Which cubic operators a lower bound can do without

Example 1: the nitronium ion, in 6-31G

The nitronium ion (NO₂⁺, SMILES O=[N+]=O, with its heavy atoms numbered from the left). Its nuclei are fixed at these points, in Å:
O1 0 0 1.091
N 0 0 0
O3 0 0 −1.091
We keep 16 electrons in 24 localized RHF/6-31G orbitals, and freeze 6 core electrons. Filled in Hartree–Fock: 1 = sp(O1), 2 = σ(O1–N), 3 = πx(O1–N), 4 = πy(O1–N), 5 = σ(N–O3), 6 = πx(N–O3), 7 = πy(N–O3), 8 = sp(O3). Empty: 9 = σ*(O1–N), 10 = πx*(O1–N–O3), 11 = πy*(O1–N–O3), 12 = σ*(N–O3). Outer (empty, and beyond the valence shells): 13–16 = s, px, py, pz on O1; 17–20 = s, px, py, pz on N; 21–24 = s, px, py, pz on O3.

H is the Hamiltonian in these orbitals, defined by its integrals rounded to doubles, and E₀ is its lowest singlet energy, in this finite basis and not the continuum. Energies are in millihartree, measured from the Hartree–Fock energy, rounded to −203.50834 hartree. Hartree–Fock means the solution that our iterations reach, which need not be the lowest. Bounds are proved, rounding errors included, and other numbers are only computed. The bounds are rounded outwards, and the windows between them come from the printed numbers. A solve can stop short of its optimum, usually by under 0.1 millihartree, so two solves of the same program can differ slightly.

A lower bound L comes from a semidefinite program that writes H − L as a sum of squares, plus terms that vanish at this electron number and spin. The P, Q and G conditions supply the squares O†O in which O is a sum of terms a_p a_q (P), of terms a†_p a†_q (Q), or of terms a†_p a_q and a constant (G). The T2′ condition supplies (C + u)†(C + u) + (C + v)(C + v)†, whose three-body parts cancel. Here C is a sum of cubic terms a†_p a_q a_r, and u and v are sums of single annihilators. We use the doublet part of T2′, in which C has spin ½ and is a sum of terms E_pq a_r, where E_pq = a†_p↑ a_q↑ + a†_p↓ a_q↓. The dual program minimizes the energy over one- and two-electron density matrices that give the vanishing terms a zero mean and no allowed square a negative one. No real state need have these relaxed density matrices. A square's mean is a quadratic form in its coefficients, so each condition says that this form's matrix has no negative eigenvalue. To write it, we normal-order the terms with respect to Hartree–Fock, and count distinct products of spin-orbital operators as orthonormal.

An upper bound comes from a trial state, for which we try two or more choices of orbitals and starting point, suggested by a rough solve with T2′, and keep the most promising. Apart from the bound, we compute the state's second-order perturbation correction, from a random sample of its terms if there are too many to sum.

A selected-CI trial state of about 1 million determinants in natural orbitals gives E₀ ≤ −412.3, and second-order perturbation theory would lower its energy by 1.6. P, Q and G give E₀ ≥ −506.4, so the window between the bounds is 94.1 wide.

The whole T2′ matrix has rows for 24³ = 13824 index triples pqr. It gives E₀ ≥ −417.4, a window of 5.1. We now shrink it. Each round tries removing each of several sets of triples, solves again, and keeps the removal that loses least per triple. We stop after 11 rounds, or sooner if we have lost 40% of the whole matrix's gain or have fewer than four candidates.

We sort the orbitals into classes: c = 10, 11 (most correlated, with an occupation in the trial state more than 0.1 from Hartree–Fock's); f = 1–8 (filled); e = 9, 12–24 (other empty). A pattern such as e†ce stands for the terms a†_p a_q a_r with p in e, one of q and r in c and the other in e.

Two measures of a set come from the present certificate, before any new solve. Its weight is its share of the squared coefficients of all the cubic terms. Its deletion cost is the mean that the squares would have at the relaxed density matrices, where they now vanish, if we just deleted those terms.

We consider the patterns with a class for every index. A round's candidates are those that hold between 5% and 60% of the remaining triples, counting as one any that would remove the same triples. We measure them all, or a random 50 if there are more. If there are more than eight, we try the five with the lowest ratio of deletion cost to (triples removed)^1.5, and three others at random.

Round 1, with 13824 triples.
set | triples | weight | deletion cost
f†fe | 1792 | 6.4% | 8.3
f†ee | 1568 | 0.7% | 36.2
e†ce | 784 | 11% | 3.3
e†ff | 896 | 1.7% | 83.3
e†fe | 3136 | 35% | 15.2
e†ee | 2744 | 13% | 2.9
Losses (here and below, from the unrounded bounds), smallest first: e†ee 1.2, e†ce 1.5, f†fe 2.2, f†ee 4.5, e†fe 4.7, e†ff 9.8.
We remove e†ee, which leaves E₀ ≥ −418.6, a window of 6.3.

Round 2, with 11080 triples.
set | triples | weight | deletion cost
f†fe | 1792 | 2.6% | 3.0
f†ee | 1568 | 0.5% | 22.4
e†ce | 784 | 9.7% | 3.0
e†ff | 896 | 2.0% | 87.5
e†fe | 3136 | 48% | 18.3
Losses, smallest first: e†ce 1.6, f†fe 2.1, f†ee 4.3, e†fe 9.0, e†ff 13.0.
We remove f†fe, which leaves E₀ ≥ −420.7, a window of 8.4.

Round 3, with 9288 triples.
set | triples | weight | deletion cost
f†ff | 512 | 20% | 22.7
f†ee | 1568 | 0.3% | 16.2
e†ce | 784 | 6.9% | 2.4
e†ff | 896 | 1.7% | 89.1
e†fe | 3136 | 55% | 23.6
Losses, smallest first: e†ce 1.8, f†ee 5.6, f†ff 9.1, e†fe 13.9, e†ff 17.8.
We remove e†ce, which leaves E₀ ≥ −422.5, a window of 10.2.

Round 4, with 8504 triples.
set | triples | weight | deletion cost
c†fe | 448 | 4.6% | 4.9
f†ce | 448 | 0.4% | 21.1
f†ff | 512 | 21% | 25.5
f†ee | 1568 | 0.3% | 14.9
e†cf | 448 | 1.5% | 5.0
e†ff | 896 | 1.7% | 91.0
e†fe | 3136 | 62% | 27.0
Losses, smallest first: c†fe 2.5, f†ee 5.4, e†cf 6.7, f†ce 6.9, f†ff 11.8, e†fe 15.7, e†ff 20.2.
We remove f†ee, which leaves E₀ ≥ −427.9, a window of 15.6.

Round 5, with 6936 triples.
set | triples | weight | deletion cost
c†fe | 448 | 6.6% | 9.4
c†ee | 392 | 0.1% | 0.17
f†ce | 448 | 0.2% | 10.8
f†ff | 512 | 22% | 28.4
e†cf | 448 | 1.4% | 5.0
e†ff | 896 | 1.6% | 94.2
e†fe | 3136 | 61% | 31.6
Losses, smallest first: c†ee 0.42, c†fe 4.7, f†ce 5.3, e†cf 8.0, f†ff 15.4, e†fe 23.6, e†ff 27.0.
We remove c†ee, which leaves E₀ ≥ −428.3, a window of 16.0.

Round 6, with 6544 triples.
set | triples | weight | deletion cost
c†fe | 448 | 6.7% | 9.8
f†ce | 448 | 0.2% | 11.0
f†ff | 512 | 22% | 28.7
e†cf | 448 | 1.5% | 5.5
e†ff | 896 | 1.6% | 93.7
e†fe | 3136 | 61% | 32.4
Losses, smallest first: c†fe 4.7, f†ce 5.2, e†cf 9.2, f†ff 15.4, e†fe 23.7, e†ff 27.2.
We remove e†fe, which leaves E₀ ≥ −452.0, a window of 39.7.

Round 7, with 3408 triples.
set | triples | weight | deletion cost
c†fe | 448 | 27% | 13.1
f†cf | 256 | 8.9% | 5.7
f†ce | 448 | 0.5% | 7.2
f†ff | 512 | 43% | 18.4
e†cf | 448 | 4.1% | 4.3
e†ff | 896 | 6.3% | 89.2
Losses, smallest first: f†ce 3.5, f†cf 4.4, c†fe 6.4, e†cf 9.5, f†ff 14.9, e†ff 32.3.
We remove f†ce, which leaves E₀ ≥ −455.5, a window of 43.2.

Of the 89.0 that the whole matrix gains over P, Q and G, 80% of the triples keep 99%, 50% of the triples keep 88% and 21% of the triples keep 57%.

Example 2: the nitrate ion, in the valence orbitals of 6-31G

The definitions and methods carry over from above, with every symbol now referring to this example.

The nitrate ion (NO₃⁻, SMILES O=[N+]([O-])[O-], with its heavy atoms numbered from the left). Its nuclei are fixed at these points, in Å:
O1 0 0 1.235
N 0 0 0
O3 1.07 0 −0.618
O4 −1.07 0 −0.618
We keep 24 electrons in 16 localized RHF/6-31G valence orbitals, freeze 8 core electrons and leave out everything beyond the span of the intrinsic atomic orbitals (built on a minimal ANO-RCC basis). Filled in Hartree–Fock: 1 = s(O1), 2 = px(O1), 3 = σ(O1–N), 4 = πy(O1–N), 5 = σ(N–O3), 6 = πy(N–O3), 7 = σ(N–O4), 8 = πy(N–O4), 9 = s(O3), 10 = p(O3), 11 = s(O4), 12 = p(O4). Empty: 13 = σ*(O1–N), 14 = py(O1) − py(N) + py(O3) + py(O4), 15 = σ*(N–O3), 16 = σ*(N–O4).

Energies are in millihartree, measured from the Hartree–Fock energy, rounded to −278.76548 hartree.

A selected-CI trial state of about 500,000 determinants in localized orbitals gives E₀ ≤ −198.8, and second-order perturbation theory would lower its energy by less than 0.01. P, Q and G give E₀ ≥ −234.6, so the window between the bounds is 35.8 wide.

The whole T2′ matrix has rows for 16³ = 4096 index triples pqr. It gives E₀ ≥ −201.1, a window of 2.3. We now shrink it.

We sort the orbitals into classes: n = 1, 2, 9–12 (filled, on one atom); f = 3–8 (other filled); e = 13–16 (empty). A pattern such as e†ne stands for the terms a†_p a_q a_r with p in e, one of q and r in n and the other in e.

We consider the patterns with a class for every index.

Round 1, with 4096 triples. We try 8 of the 11 candidates.
set | triples | weight | deletion cost
n†nn | 216 | 6.2% | 0.85
n†nf | 432 | 10% | 1.4
n†ff | 216 | 2.9% | 0.85
n†fe | 288 | 2.9% | 1.3
f†nn | 216 | 0.5% | 0.34
f†nf | 432 | 4.5% | 3.7
f†ff | 216 | 6.3% | 4.6
e†nf | 288 | 1.0% | 37.6
Losses (here and below, from the unrounded bounds), smallest first: f†nn 0.06, n†ff 0.14, n†nn 0.20, n†fe 0.27, n†nf 0.32, f†nf 0.59, f†ff 0.79, e†nf 1.6.
We remove f†nn, which leaves E₀ ≥ −201.2, a window of 2.4.

Round 2, with 3880 triples. We try 8 of the 10 candidates.
set | triples | weight | deletion cost
n†nn | 216 | 5.3% | 0.62
n†nf | 432 | 9.5% | 1.2
n†ne | 288 | 24% | 4.0
n†ff | 216 | 3.1% | 0.76
n†fe | 288 | 3.1% | 1.3
f†nf | 432 | 4.6% | 3.5
f†ff | 216 | 6.1% | 4.3
e†nf | 288 | 1.1% | 37.6
Losses, smallest first: n†ff 0.14, n†nn 0.25, n†nf 0.30, n†fe 0.31, f†nf 0.55, f†ff 0.76, n†ne 0.82, e†nf 1.5.
We remove n†ff, which leaves E₀ ≥ −201.3, a window of 2.5.

Round 3, with 3664 triples. We try 8 of the 11 candidates.
set | triples | weight | deletion cost
n†nn | 216 | 5.4% | 0.68
n†nf | 432 | 9.1% | 1.1
n†fe | 288 | 3.2% | 1.3
f†nf | 432 | 4.6% | 3.5
f†ne | 288 | 16% | 18.5
f†ff | 216 | 6.1% | 4.2
f†fe | 288 | 16% | 15.2
e†ne | 192 | 1.6% | 1.5
Losses, smallest first: n†nn 0.22, e†ne 0.27, n†nf 0.29, n†fe 0.38, f†ne 0.44, f†nf 0.53, f†ff 0.87, f†fe 2.8.
We remove n†nf, which leaves E₀ ≥ −201.6, a window of 2.8.

Round 4, with 3232 triples. We try 8 of the 10 candidates.
set | triples | weight | deletion cost
n†nn | 216 | 5.6% | 0.87
n†ne | 288 | 29% | 4.7
n†fe | 288 | 3.5% | 1.6
f†nf | 432 | 5.0% | 4.2
f†ne | 288 | 15% | 16.4
f†ff | 216 | 4.1% | 2.9
e†nf | 288 | 1.0% | 33.4
e†ne | 192 | 1.6% | 1.7
Losses, smallest first: n†nn 0.20, e†ne 0.25, f†ne 0.43, n†fe 0.44, f†nf 0.66, f†ff 0.74, n†ne 1.4, e†nf 1.5.
We remove n†nn, which leaves E₀ ≥ −201.8, a window of 3.0.

Round 5, with 3016 triples. We try 8 of the 9 candidates.
set | triples | weight | deletion cost
n†ne | 288 | 36% | 4.1
n†fe | 288 | 3.1% | 1.1
f†nf | 432 | 2.8% | 1.5
f†ne | 288 | 7.0% | 4.8
f†ff | 216 | 4.8% | 2.5
e†nf | 288 | 0.5% | 11.9
e†ne | 192 | 1.3% | 1.3
e†fe | 192 | 3.9% | 4.1
Losses, smallest first: e†ne 0.31, f†ne 0.47, n†fe 0.52, f†nf 0.57, f†ff 0.85, e†fe 1.1, e†nf 1.4, n†ne 2.0.
We remove f†nf, which leaves E₀ ≥ −202.4, a window of 3.6.

Round 6, with 2584 triples. We try 8 of the 10 candidates.
set | triples | weight | deletion cost
n†ne | 288 | 37% | 4.6
n†fe | 288 | 3.0% | 1.0
f†ne | 288 | 9.4% | 6.2
f†ff | 216 | 4.7% | 2.8
e†nf | 288 | 0.2% | 4.4
e†ne | 192 | 0.4% | 0.27
e†ff | 144 | 0.6% | 16.1
e†fe | 192 | 3.5% | 4.3
Losses, smallest first: e†ne 0.24, n†fe 0.65, f†ne 0.79, f†ff 0.98, e†fe 1.2, e†nf 1.3, e†ff 2.3, n†ne 2.4.
We remove e†ne, which leaves E₀ ≥ −202.6, a window of 3.8.

Round 7, with 2392 triples. We try 8 of the 9 candidates.
set | triples | weight | deletion cost
n†ne | 288 | 37% | 4.6
n†fe | 288 | 3.0% | 0.94
f†ne | 288 | 10% | 7.2
f†ff | 216 | 5.2% | 2.9
f†fe | 288 | 27% | 18.6
e†nn | 144 | 0.1% | 1.6
e†nf | 288 | 0.2% | 4.3
e†ff | 144 | 0.6% | 16.2
Losses, smallest first: n†fe 0.67, f†ne 0.91, e†nn 0.93, f†ff 1.1, e†nf 1.4, e†ff 2.4, n†ne 2.5, f†fe 5.0.
We remove n†fe, which leaves E₀ ≥ −203.3, a window of 4.5.

Round 8, with 2104 triples.
set | triples | weight | deletion cost
n†ne | 288 | 36% | 4.5
f†ne | 288 | 12% | 7.8
f†ff | 216 | 6.5% | 3.6
f†fe | 288 | 29% | 18.2
e†nn | 144 | 0.1% | 1.5
e†nf | 288 | 0.2% | 4.1
e†ff | 144 | 0.6% | 16.1
e†fe | 192 | 4.2% | 5.0
Losses, smallest first: f†ne 1.1, e†nn 1.1, f†ff 1.3, e†nf 1.4, e†fe 1.5, e†ff 2.6, n†ne 3.4, f†fe 5.4.
We remove f†ne, which leaves E₀ ≥ −204.4, a window of 5.6.

Round 9, with 1816 triples. We try 8 of the 9 candidates.
set | triples | weight | deletion cost
n†ne | 288 | 44% | 6.0
n†ee | 96 | 0.5% | 11.3
f†ff | 216 | 7.1% | 3.5
f†fe | 288 | 30% | 17.9
e†nn | 144 | 0.1% | 2.3
e†nf | 288 | 0.2% | 5.4
e†ff | 144 | 0.7% | 15.2
e†fe | 192 | 5.3% | 5.7
Losses, smallest first: f†ff 1.4, e†nn 1.6, e†fe 1.8, e†nf 2.6, e†ff 2.8, n†ne 3.9, n†ee 5.3, f†fe 5.9.
We remove f†ff, which leaves E₀ ≥ −205.8, a window of 7.0.

Round 10, with 1600 triples.
set | triples | weight | deletion cost
n†ne | 288 | 42% | 5.7
n†ee | 96 | 0.5% | 10.5
f†fe | 288 | 42% | 25.1
f†ee | 96 | 3.2% | 70.5
e†nn | 144 | 0.1% | 2.2
e†nf | 288 | 0.2% | 4.9
e†ff | 144 | 0.5% | 12.1
e†fe | 192 | 2.1% | 1.8
Losses, smallest first: e†fe 1.2, e†nn 1.5, e†nf 2.6, e†ff 2.8, n†ne 3.7, n†ee 6.3, f†ee 8.6, f†fe 8.9.
We remove e†fe, which leaves E₀ ≥ −207.0, a window of 8.2.

Round 11, with 1408 triples.
set | triples | weight | deletion cost
n†ne | 288 | 39% | 5.2
n†ee | 96 | 0.4% | 8.6
f†fe | 288 | 45% | 24.0
f†ee | 96 | 3.0% | 59.2
e†nn | 144 | 0.1% | 2.1
e†nf | 288 | 0.2% | 4.6
e†ff | 144 | 0.5% | 10.3
Losses, smallest first: e†nn 1.6, e†nf 2.7, e†ff 3.3, n†ne 3.5, n†ee 6.7, f†ee 9.6, f†fe 11.0.
We remove e†nf, which leaves E₀ ≥ −209.7, a window of 10.9.

Of the 33.5 that the whole matrix gains over P, Q and G, 74% of the triples keep 98%, 44% of the triples keep 90% and 27% of the triples keep 74%.

Example 3: dinitrogen tetroxide with its O1–N2–N4–O5 dihedral at 60°, in STO-3G

The definitions and methods carry over from above, with every symbol now referring to this example.

Dinitrogen tetroxide (N₂O₄, SMILES O=[N+]([O-])[N+](=O)[O-], with its heavy atoms numbered from the left), turned about its N2–N4 bond so that the dihedral O1–N2–N4–O5 is 60° (from 180°). Its nuclei are fixed at these points, in Å:
O1 0.946 0.546 1.289
N2 0 0 0.854
O3 −0.946 −0.546 1.289
N4 0 0 −0.854
O5 0.946 −0.546 −1.289
O6 −0.946 0.546 −1.289
We keep 34 electrons in 24 localized RHF/STO-3G orbitals, and freeze 12 core electrons. Filled in Hartree–Fock: 1 = s(O1), 2 = p(O1), 3 = σ(O1–N2), 4 = π(O1–N2), 5 = σ(N2–O3), 6 = π(N2–O3), 7 = σ(N2–N4), 8 = s(O3), 9 = p(O3), 10 = σ(N4–O5), 11 = π(N4–O5), 12 = σ(N4–O6), 13 = π(N4–O6), 14 = s(O5), 15 = p(O5), 16 = s(O6), 17 = p(O6). Empty: 18 = σ*(O1–N2), 19 = π*(O1–N2–O3), 20 = σ*(N2–O3), 21 = σ*(N2–N4), 22 = σ*(N4–O5), 23 = π*(O5–N4–O6), 24 = σ*(N4–O6).

Energies are in millihartree, measured from the Hartree–Fock energy, rounded to −402.46662 hartree.

A selected-CI trial state of about 2 million determinants in localized orbitals gives E₀ ≤ −449.8, and second-order perturbation theory would lower its energy by 2.8. P, Q and G give E₀ ≥ −551.6, so the window between the bounds is 101.8 wide.

The whole T2′ matrix has rows for 24³ = 13824 index triples pqr. It gives E₀ ≥ −460.4, a window of 10.6. We now shrink it.

We sort the orbitals into classes: π = 4, 6, 11, 13 (filled π); Π = 19, 23 (empty π); f = 1–3, 5, 7–10, 12, 14–17 (other filled); e = 18, 20–22, 24 (other empty). A pattern such as e†πe stands for the terms a†_p a_q a_r with p in e, one of q and r in π and the other in e, and ∗ is any orbital.

We consider the patterns with at most one ∗.

Round 1, with 13824 triples. We try 8 of the 20 candidates.
set | triples | weight | deletion cost
π†e∗ | 860 | 6.6% | 80.9
f†πf | 1352 | 6.9% | 5.6
f†π∗ | 2288 | 8.7% | 8.6
f†ff | 2197 | 18% | 15.8
f†f∗ | 5915 | 55% | 53.1
e†f∗ | 2275 | 6.7% | 79.2
∗†Πf | 1248 | 11% | 34.5
∗†fe | 3120 | 31% | 41.0
Losses (here and below, from the unrounded bounds), smallest first: f†πf 1.5, f†π∗ 3.4, f†ff 4.8, ∗†Πf 7.2, π†e∗ 8.9, e†f∗ 14.4, ∗†fe 16.2, f†f∗ 28.0.
We remove f†πf, which leaves E₀ ≥ −461.9, a window of 12.1.

Round 2, with 12472 triples. We try 8 of the 22 candidates.
set | triples | weight | deletion cost
π†ff | 676 | 0.1% | 0.00
f†π∗ | 936 | 2.3% | 3.4
f†ff | 2197 | 17% | 15.0
f†f∗ | 4563 | 52% | 52.2
f†e∗ | 2795 | 29% | 136
e†π∗ | 880 | 0.2% | 4.2
e†f∗ | 2275 | 6.3% | 64.6
e†e∗ | 1075 | 12% | 25.0
Losses, smallest first: π†ff 0.13, f†π∗ 1.9, e†π∗ 2.6, f†ff 4.8, e†e∗ 11.2, e†f∗ 13.9, f†e∗ 23.5, f†f∗ 26.4.
We remove π†ff, which leaves E₀ ≥ −462.0, a window of 12.2.

Round 3, with 11796 triples. We try 8 of the 22 candidates.
set | triples | weight | deletion cost
π†π∗ | 704 | 16% | 66.8
f†π∗ | 936 | 2.5% | 3.9
f†Π∗ | 1196 | 10% | 39.0
f†ff | 2197 | 17% | 15.2
f†f∗ | 4563 | 52% | 52.7
e†π∗ | 880 | 0.2% | 4.4
∗†ff | 3380 | 18% | 64.3
∗†fe | 3120 | 33% | 43.2
Losses, smallest first: f†π∗ 2.2, e†π∗ 2.6, f†ff 4.8, f†Π∗ 7.6, ∗†ff 12.6, π†π∗ 17.1, ∗†fe 17.6, f†f∗ 26.6.
We remove f†ff, which leaves E₀ ≥ −466.8, a window of 17.0.

Round 4, with 9599 triples. We try 8 of the 25 candidates.
set | triples | weight | deletion cost
π†fe | 520 | 0.8% | 0.56
f†πe | 520 | 0.8% | 2.5
f†π∗ | 936 | 3.2% | 4.2
f†Πf | 676 | 12% | 10.1
f†Π∗ | 1196 | 14% | 44.3
e†πf | 520 | 0.0% | 2.2
e†π∗ | 880 | 0.3% | 4.3
e†ff | 845 | 0.3% | 20.3
Losses, smallest first: π†fe 0.28, e†πf 0.88, f†πe 0.92, e†π∗ 2.6, f†π∗ 3.1, f†Πf 4.0, e†ff 7.3, f†Π∗ 9.9.
We remove π†fe, which leaves E₀ ≥ −467.1, a window of 17.3.

Round 5, with 9079 triples. We try 8 of the 24 candidates.
set | triples | weight | deletion cost
f†πe | 520 | 0.8% | 2.1
f†π∗ | 936 | 3.7% | 4.1
e†πf | 520 | 0.0% | 1.8
e†π∗ | 880 | 0.3% | 4.1
e†ff | 845 | 0.3% | 19.9
e†f∗ | 2275 | 2.7% | 28.1
∗†πf | 1144 | 2.6% | 20.8
∗†Πe | 480 | 7.3% | 119
Losses, smallest first: e†πf 0.85, f†πe 0.93, e†π∗ 2.8, f†π∗ 3.5, ∗†πf 6.3, e†ff 7.4, e†f∗ 13.5, ∗†Πe 18.4.
We remove e†πf, which leaves E₀ ≥ −468.0, a window of 18.2.

Round 6, with 8559 triples. We try 8 of the 23 candidates.
set | triples | weight | deletion cost
f†πe | 520 | 0.7% | 2.7
f†π∗ | 936 | 3.9% | 4.8
e†ff | 845 | 0.3% | 20.2
e†fe | 650 | 2.3% | 5.8
e†f∗ | 1755 | 2.7% | 26.2
e†e∗ | 1075 | 12% | 21.6
∗†πf | 624 | 2.6% | 19.8
∗†fe | 2600 | 45% | 45.1
Losses, smallest first: f†πe 0.84, f†π∗ 3.5, e†fe 3.5, ∗†πf 5.4, e†ff 7.3, e†e∗ 10.8, e†f∗ 12.7, ∗†fe 25.1.
We remove f†πe, which leaves E₀ ≥ −468.8, a window of 19.0.

Round 7, with 8039 triples. We try 8 of the 23 candidates.
set | triples | weight | deletion cost
π†πf | 416 | 2.6% | 8.8
f†π∗ | 416 | 3.3% | 2.2
f†Πf | 676 | 7.2% | 6.3
f†fe | 1690 | 45% | 43.9
e†fe | 650 | 2.3% | 5.5
e†f∗ | 1755 | 2.7% | 25.6
∗†Πe | 480 | 6.5% | 123
∗†fe | 2600 | 48% | 46.4
Losses, smallest first: f†π∗ 2.6, π†πf 3.5, e†fe 3.7, f†Πf 3.9, e†f∗ 13.0, f†fe 18.4, ∗†Πe 19.5, ∗†fe 26.2.
We remove e†fe, which leaves E₀ ≥ −472.5, a window of 22.7.

Round 8, with 7389 triples. We try 8 of the 24 candidates.
set | triples | weight | deletion cost
f†π∗ | 416 | 4.2% | 2.3
f†Πf | 676 | 8.5% | 6.4
f†f∗ | 2366 | 51% | 41.3
e†Π∗ | 460 | 1.9% | 4.1
e†e∗ | 425 | 11% | 15.3
∗†Πf | 1248 | 13% | 22.8
∗†Πe | 480 | 6.0% | 98.7
∗†fe | 1950 | 43% | 35.2
Losses, smallest first: f†π∗ 2.8, e†Π∗ 3.1, f†Πf 4.1, e†e∗ 7.5, ∗†Πf 9.9, ∗†Πe 20.3, ∗†fe 22.6, f†f∗ 25.6.
We remove f†Πf, which leaves E₀ ≥ −476.6, a window of 26.8.

Round 9, with 6713 triples. We try 8 of the 27 candidates.
set | triples | weight | deletion cost
Π†ff | 338 | 0.0% | 0.46
Π†f∗ | 910 | 1.1% | 15.6
f†π∗ | 416 | 6.3% | 2.4
e†π∗ | 360 | 0.3% | 2.4
e†Π∗ | 460 | 0.7% | 2.3
∗†πf | 624 | 4.2% | 20.0
∗†ff | 1183 | 0.4% | 17.5
∗†fe | 1950 | 47% | 34.2
Losses, smallest first: Π†ff 0.46, e†π∗ 2.1, f†π∗ 2.6, e†Π∗ 2.8, Π†f∗ 6.2, ∗†πf 6.7, ∗†ff 9.3, ∗†fe 22.0.
We remove Π†ff, which leaves E₀ ≥ −477.0, a window of 27.2.

Round 10, with 6375 triples. We try 8 of the 26 candidates.
set | triples | weight | deletion cost
f†π∗ | 416 | 6.5% | 2.6
f†fe | 1690 | 47% | 34.3
e†π∗ | 360 | 0.4% | 2.6
e†Π∗ | 460 | 0.8% | 2.7
e†f∗ | 1105 | 0.4% | 17.4
∗†ππ | 384 | 3.0% | 10.0
∗†Πf | 572 | 6.9% | 22.2
∗†fe | 1950 | 47% | 34.4
Losses, smallest first: e†π∗ 2.1, f†π∗ 2.6, e†Π∗ 2.9, ∗†ππ 3.3, ∗†Πf 5.8, e†f∗ 9.1, f†fe 21.6, ∗†fe 22.1.
We remove e†π∗, which leaves E₀ ≥ −479.2, a window of 29.4.

Round 11, with 6015 triples. We try 8 of the 23 candidates.
set | triples | weight | deletion cost
Π†f∗ | 572 | 1.1% | 14.0
f†π∗ | 416 | 5.3% | 2.1
f†fe | 1690 | 48% | 36.8
e†Π∗ | 380 | 0.4% | 1.2
e†ff | 845 | 0.3% | 14.6
e†f∗ | 1105 | 0.4% | 14.8
∗†Πf | 572 | 6.7% | 21.5
∗†fe | 1950 | 48% | 36.9
Losses, smallest first: e†Π∗ 2.2, f†π∗ 2.7, Π†f∗ 5.8, ∗†Πf 6.1, e†ff 8.5, e†f∗ 8.7, f†fe 22.2, ∗†fe 22.7.
We remove e†Π∗, which leaves E₀ ≥ −481.3, a window of 31.5.

Of the 91.2 that the whole matrix gains over P, Q and G, 85% of the triples keep 98%, 58% of the triples keep 91% and 41% of the triples keep 77%.